A sum of squares for spinless fermions on a ring of seven sites

The c are fermion operators, and n = c†c. There are N particles. Enclose the lowest eigenvalue E₀ of
  (a) H = 3n₁n₂ + 3n₁n₇ + 3n₂n₃ + 3n₃n₄ + 3n₄n₅ + 3n₅n₆ + 3n₆n₇ − (c†₁c₂ + c†₁c₇ + c†₂c₃ + c†₃c₄ + c†₄c₅ + c†₅c₆ + c†₆c₇ + h.c.); N = 2
  (b) H = 2n₁n₂ + 2n₁n₇ + 2n₂n₃ + 2n₃n₄ + 2n₄n₅ + 2n₅n₆ + 2n₆n₇ − (c†₁c₂ + c†₁c₇ + c†₂c₃ + c†₃c₄ + c†₄c₅ + c†₅c₆ + c†₆c₇ + h.c.); N = 2

Bounds are rounded outwards (lower ones down, upper ones up). Unless stated otherwise, percentages come from the rounded numbers as printed.

(a) The aim is to write the energy as a constant plus squares A†A, whose means cannot be negative. H is unchanged by complex conjugation and the site permutations (1 2 3 4 5 6 7) and (1 2)(3 7)(4 6). Average the ground state over the group that these generate, and write ≃ between operators that then have equal means. Then H ≃ −14c†₁c₂ + 21n₁n₂. Take
  A₁ = 2c₁ − 5c₂ + 3c₃ − c₅
    A₁†A₁ = 4n₁ + 25n₂ + 9n₃ + n₅ − (10c†₁c₂ − 6c†₁c₃ + 2c†₁c₅ + 15c†₂c₃ − 5c†₂c₅ + 3c†₃c₅ + h.c.) ≃ 39n₁ − 50c†₁c₂ + 6c†₁c₃ + 6c†₁c₄
  A₂ = 2c†₁ + c†₂ + c†₃ + c†₄ + c†₅ + c†₆ + c†₇
    A₂†A₂ = 10 − 4n₁ − n₂ − n₃ − n₄ − n₅ − n₆ − n₇ − (2c†₁c₂ + 2c†₁c₃ + 2c†₁c₄ + 2c†₁c₅ + 2c†₁c₆ + 2c†₁c₇ + c†₂c₃ + c†₂c₄ + c†₂c₅ + c†₂c₆ + c†₂c₇ + c†₃c₄ + c†₃c₅ + c†₃c₆ + c†₃c₇ + c†₄c₅ + c†₄c₆ + c†₄c₇ + c†₅c₆ + c†₅c₇ + c†₆c₇ + h.c.) ≃ 10 − 10n₁ − 18c†₁c₂ − 18c†₁c₃ − 18c†₁c₄
  (Σn − 2) ≃ −2 + 7n₁, whose mean is 0
Let W = 6A₁†A₁ + 2A₂†A₂ − 31(Σn − 2), and compare it with the energy term by term:
operator | coefficient in W | in 24H
c†₁c₂ | 6·(−50) + 2·(−18) = −336 | −336
n₁n₂ | 0 | 504
n₁ | 6·39 + 2·(−10) − 31·7 = −3 | 0
c†₁c₃ | 6·6 + 2·(−18) = 0 | 0
c†₁c₄ | 6·6 + 2·(−18) = 0 | 0
1 | 2·10 − 31·(−2) = 82 | 0
So 24H ≃ W − 82 + 3n₁ + 504n₁n₂. As ⟨W⟩ ≥ 0 and products of n's have means in [0, 1] and the other terms in [−½, ½], E₀ ≥ −41/12 ≥ −3.4167.

For an upper bound, fill the orthogonal orbitals (2, 2, 3, 4, 3, 2, 2) and (3, 1, −1, −2, −1, 0, 3). Then γᵢⱼ = ⟨c†ᵢcⱼ⟩ is the sum of vᵢvⱼ/|v|² over the orbitals v, so γ₁₁ = γ₇₇ = γ₁₇ = 11/25, γ₂₂ = γ₅₆ = 3/25, γ₃₃ = γ₅₅ = 11/50, γ₄₄ = 12/25, γ₆₆ = γ₂₃ = γ₆₇ = 2/25, γ₁₂ = 1/5, γ₃₄ = γ₄₅ = 8/25. By Wick's theorem, ⟨nᵢnⱼ⟩ = γᵢᵢγⱼⱼ − γᵢⱼ², so ⟨n₁n₂⟩ = 8/625, ⟨n₁n₇⟩ = 0, ⟨n₂n₃⟩ = 1/50, ⟨n₃n₄⟩ = ⟨n₄n₅⟩ = ⟨n₅n₆⟩ = 2/625, ⟨n₆n₇⟩ = 18/625. This gives −2·(1/5) − 2·(11/25) − 4·(2/25) − 4·(8/25) − 2·(3/25) = −78/25 from the hopping and 3·(8/625) + 3·(1/50) + 9·(2/625) + 3·(18/625) = 267/1250 from the interaction. So ⟨H⟩ = −2.9064.

Hence −3.4167 ≤ E₀ ≤ −2.9064, a gap of 16% of the energy that the trial state gains by hopping (3.12). Numerically (uncertified) E₀ ≈ −3.0782, so the lower bound has 66% of the slack. Of the unrounded lower bound's slack in the ground state, in shares rounded to add up, the squares in turn hold 40%, 24%, and the leftover terms 36%.

(b) Average as before. Then H ≃ −14c†₁c₂ + 14n₁n₂. Take
  A₁ = 4c₂ − 9c₃ + 6c₄ − 2c₆
    A₁†A₁ = 16n₂ + 81n₃ + 36n₄ + 4n₆ − (36c†₂c₃ − 24c†₂c₄ + 8c†₂c₆ + 54c†₃c₄ − 18c†₃c₆ + 12c†₄c₆ + h.c.) ≃ 137n₁ − 180c†₁c₂ + 24c†₁c₃ + 20c†₁c₄
  A₂ = 2c†₁ + c†₂ + c†₃ + c†₄ + 2c†₅ + 3c†₆ + 3c†₇
    A₂†A₂ = 29 − 4n₁ − n₂ − n₃ − n₄ − 4n₅ − 9n₆ − 9n₇ − (2c†₁c₂ + 2c†₁c₃ + 2c†₁c₄ + 4c†₁c₅ + 6c†₁c₆ + 6c†₁c₇ + c†₂c₃ + c†₂c₄ + 2c†₂c₅ + 3c†₂c₆ + 3c†₂c₇ + c†₃c₄ + 2c†₃c₅ + 3c†₃c₆ + 3c†₃c₇ + 2c†₄c₅ + 3c†₄c₆ + 3c†₄c₇ + 6c†₅c₆ + 6c†₅c₇ + 9c†₆c₇ + h.c.) ≃ 29 − 29n₁ − 54c†₁c₂ − 46c†₁c₃ − 40c†₁c₄
  (Σn − 2) ≃ −2 + 7n₁, whose mean is 0
Let W = 2A₁†A₁ + A₂†A₂ − 35(Σn − 2):
operator | in W | in 30H
c†₁c₂ | 2·(−180) − 54 = −414 | −420
n₁n₂ | 0 | 420
n₁ | 2·137 − 29 − 35·7 = 0 | 0
c†₁c₃ | 2·24 − 46 = 2 | 0
c†₁c₄ | 2·20 − 40 = 0 | 0
1 | 29 − 35·(−2) = 99 | 0
So 30H ≃ W − 99 − 6c†₁c₂ − 2c†₁c₃ + 420n₁n₂. Thus E₀ ≥ (−99 − 3 − 1)/30 = −103/30 ≥ −3.4334.

For an upper bound, fill the orthogonal orbitals (2, 2, 3, 4, 3, 2, 2) and (3, 1, −1, −2, −1, 0, 3). Then γ₁₁ = γ₇₇ = γ₁₇ = 11/25, γ₂₂ = γ₅₆ = 3/25, γ₃₃ = γ₅₅ = 11/50, γ₄₄ = 12/25, γ₆₆ = γ₂₃ = γ₆₇ = 2/25, γ₁₂ = 1/5, γ₃₄ = γ₄₅ = 8/25. By Wick's theorem, ⟨n₁n₂⟩ = 8/625, ⟨n₁n₇⟩ = 0, ⟨n₂n₃⟩ = 1/50, ⟨n₃n₄⟩ = ⟨n₄n₅⟩ = ⟨n₅n₆⟩ = 2/625, ⟨n₆n₇⟩ = 18/625. This gives −2·(1/5) − 2·(11/25) − 4·(2/25) − 4·(8/25) − 2·(3/25) = −78/25 from the hopping and 2·(8/625) + 2·(1/50) + 6·(2/625) + 2·(18/625) = 89/625 from the interaction. So ⟨H⟩ = −2.9776.

Hence −3.4334 ≤ E₀ ≤ −2.9776, a gap of 15% of the energy that the trial state gains by hopping (3.12). Numerically E₀ ≈ −3.1126, so the lower bound has 70% of the slack. The squares hold 18%, 31%, and the leftover terms 51%.